Two strictly correlated electrons in a row of two model atoms

On a continuous line, the density ρ is a sum of normalized peaks, with weights 1.25 for exp(−1.5|x|) and 0.75 for exp(−2|x − 2|). Pairs at distance d repel with w = exp(−d/5)/d. V is the least mean repulsion of any plan, a joint distribution of the two positions with density ρ.

Bounds on the repulsion are rounded outwards (lower ones down, upper ones up). Gaps come from the printed numbers.

Let N(x) be the mean number to the left of x. For falling, convex w, Seidl's plan is optimal (Colombo, De Pascale and Di Marino): draw t uniformly from (0, 1), and put the electrons where N(x) = t and t + 1. It keeps the count in every interval as steady as whole numbers allow. Here the electrons' territories meet at x = 0.56.

To bound its energy, cut t into K equal slices. Since w is convex, a pair's mean repulsion in a slice is at least w at its mean distance (Jensen), and at most the chord of w there, drawn across all distances that the positions' ranges allow (w at the least, if they are unbounded). For K = 5, with the chords from unrounded positions:
t | ranges of the positions | mean positions | repulsion ≥ | ≤
0 to 0.2 | −∞ to −0.76, 0.56 to 1.13 | −1.4300, 0.8225 | 0.282 | 0.581
0.2 to 0.4 | −0.76 to −0.30, 1.13 to 1.69 | −0.508, 1.428 | 0.350 | 0.389
0.4 to 0.6 | −0.30 to −0.03, 1.69 to 2.01 | −0.16, 1.86 | 0.330 | 0.342
0.6 to 0.8 | −0.03 to 0.20, 2.01 to 2.36 | 0.0788, 2.1643 | 0.315 | 0.326
0.8 to 1 | 0.20 to 0.56, 2.36 to ∞ | 0.37, 2.88 | 0.241 | 0.387

Averaging over the slices, with the last upper bound standing for V in gap/V:
K | V ≥ | V ≤ | gap/V | time
1 | 0.300 | no bound | – | <0.01 s
2 | 0.301 | 0.902 | 194% | <0.01 s
5 | 0.3036 | 0.4050 | 33% | 0.01 s
20 | 0.3084 | 0.3187 | 3.3% | 0.04 s
100 | 0.30931 | 0.31024 | 0.30% | 0.2 s
500 | 0.309413 | 0.309512 | 0.032% | 0.8 s

The dual certificate is the Kantorovich potential u, whose slope at x is the leftward force from the other electron when one is at x. With u(−∞) = 0, uncertified and from unrounded positions:
x | ρ | N(x) | the other | u′ | u
−2.5 | 0.022 | 0.015 | 0.6 | 0.091 | 0.177
−2 | 0.047 | 0.031 | 0.6 | 0.130 | 0.231
−1.5 | 0.099 | 0.066 | 0.7 | 0.188 | 0.310
−1 | 0.21 | 0.140 | 0.9 | 0.252 | 0.421
−0.5 | 0.45 | 0.298 | 1.4 | 0.252 | 0.551
0 | 0.95 | 0.632 | 2.1 | 0.223 | 0.668
0.5 | 0.48 | 0.973 | 3.4 | 0.105 | 0.760
1 | 0.31 | 1.161 | −0.9 | −0.259 | 0.678
1.5 | 0.37 | 1.322 | −0.4 | −0.248 | 0.548
2 | 0.80 | 1.594 | 0.0 | −0.225 | 0.431
2.5 | 0.30 | 1.847 | 0.3 | −0.187 | 0.327
3 | 0.11 | 1.942 | 0.4 | −0.138 | 0.246
3.5 | 0.042 | 1.978 | 0.5 | −0.098 | 0.187

Moving the peaks, with their shapes fixed (K = 200):
centres | V ≥ | V ≤
0, 1 | 0.52428 | 0.52475
0, 1.5 | 0.39952 | 0.39993
0, 3 | 0.20256 | 0.20284
0, 4 | 0.14832 | 0.14858